Handy–Bessis bounds for the potential 1/r⁴ + r⁶ (two dimensions, ℓ = 0)

A particle in two dimensions has H = ½p² + V(r), with V = 1/r⁴ + r⁶ and ħ = m = 1. Its angular momentum is ℓ = 0. Bound the lowest level of this sector, E₀.

Bounds, including derived ones, are rounded outwards (lower ones down, upper ones up). Widths come from the printed numbers.

The reduced radial function u obeys −0.5u″ + Uu = Eu, with U = r⁻⁴ − 0.125r⁻² + r⁶, and vanishes at the origin faster than any power. The lowest state has no node, so μₜ = ∫rᵗu dr are the moments of a positive measure. For a test function h, (H − E)h = R with
  R = −0.5h″ + (r⁶ − 0.125r⁻² + r⁻⁴ − E)h.
At E = E₀, ∫Ru dr = 0. Taking h = rᵗ for any integer t gives
  μₜ₊₆ − Eμₜ − 0.125(2t − 1)²μₜ₋₂ + μₜ₋₄ = 0
With μ₀ = 1, in terms of E, μ₁, μ₋₁, μ₋₂, μ₋₃, μ₄, μ₋₄ and μ₅,
  μ₆ = E + 0.125μ₋₂ − μ₋₄
  μ₋₅ = Eμ₋₁ + 1.125μ₋₃ − μ₅
  μ₇ = Eμ₁ + 0.125μ₋₁ − μ₋₃
  μ₋₆ = Eμ₋₂ − μ₄ + 3.125μ₋₄

Their Hankel matrix must be positive, also when weighted by r. Where that fails, some h has R > 0, which the integral above forbids at E₀. At E = 4.5,
  h = 6000r² − 31360r + 58265 − 48260r⁻¹ + 21000r⁻² − 5000r⁻³ + 640r⁻⁴ − 40r⁻⁵ + r⁻⁶
  h″ = 12000 − 96520r⁻³ + 126000r⁻⁴ − 60000r⁻⁵ + 12800r⁻⁶ − 1200r⁻⁷ + 42r⁻⁸
  R = 6000r⁸ − 31360r⁷ + 58265r⁶ − 48260r⁵ + 21000r⁴ − 5000r³ − 26360r² + 141080r − 268941.5 + 221090r⁻¹ − 95783.125r⁻² + 45432.5r⁻³ − 10240r⁻⁴ − 17455r⁻⁵ + 14515.5r⁻⁶ − 4395r⁻⁷ + 618.875r⁻⁸ − 40r⁻⁹ + r⁻¹⁰
R is positive for r > 0, with minimum 9.5 at r ≈ 1.07. As h > 0 too, the local energy E + R/h exceeds E, and E₀ > 4.5 (Barta).
The table has the best bounds found as more moments are used, each with an exactly checked h. Diagonalization guides the search for E. The interval's width is relative to the first excitation energy in this sector, E₁ − E₀ ≈ 9.78.

moments | matrix size | E₀ | width | seconds
r⁻⁶ to r⁴ | 6 | ≥ −2.3 | — | 0.03
r⁻⁷ to r⁵ | 7 | ≥ 2.1 | — | 0.04
r⁻⁸ to r⁶ | 8 | [2.4, 151.6] | 15 | 0.09
r⁻⁹ to r⁷ | 9 | [2.9, 101.1] | 10 | 0.1
r⁻¹¹ to r⁹ | 11 | [5.5, 8.4] | 0.30 | 0.1
r⁻¹³ to r¹¹ | 13 | [5.94, 6.38] | 0.045 | 0.1
r⁻¹⁵ to r¹³ | 15 | [6.151, 6.226] | 0.0077 | 0.2
r⁻¹⁷ to r¹⁵ | 17 | [6.174, 6.188] | 0.0014 | 0.3
r⁻²¹ to r¹⁹ | 21 | [6.18154, 6.18197] | 4.4×10⁻⁵ | 0.6

With moments from r⁻¹³ to r¹¹: without the matrix weighted by r, only E₀ ≥ 3.1 is found.

E₀ is concave in the coefficient of r⁶ in V, with slope ⟨r⁶⟩. The same method gives E₀ ≥ 5.97522 at 0.9 and E₀ ≥ 6.37452 at 1.1. The chords to E₀ ≤ 6.18197 at 1 put ⟨r⁶⟩ in [1.92, 2.07], and diagonalization gives 1.99.

Let E* be the lowest level for ℓ = 1. With test functions h,
  R = −0.5h″ + (r⁶ + 0.375r⁻² + r⁻⁴ − E)h
  μₜ₊₆ − Eμₜ − 0.125(2t + 1)(2t − 3)μₜ₋₂ + μₜ₋₄ = 0
  μ₆ = E − 0.375μ₋₂ − μ₋₄
  μ₋₅ = Eμ₋₁ + 0.625μ₋₃ − μ₅
  μ₇ = Eμ₁ − 0.375μ₋₁ − μ₋₃
Moments from r⁻²¹ to r¹⁹ put E* in [6.75478, 6.75525], and E* − E₀ in [0.57281, 0.57371].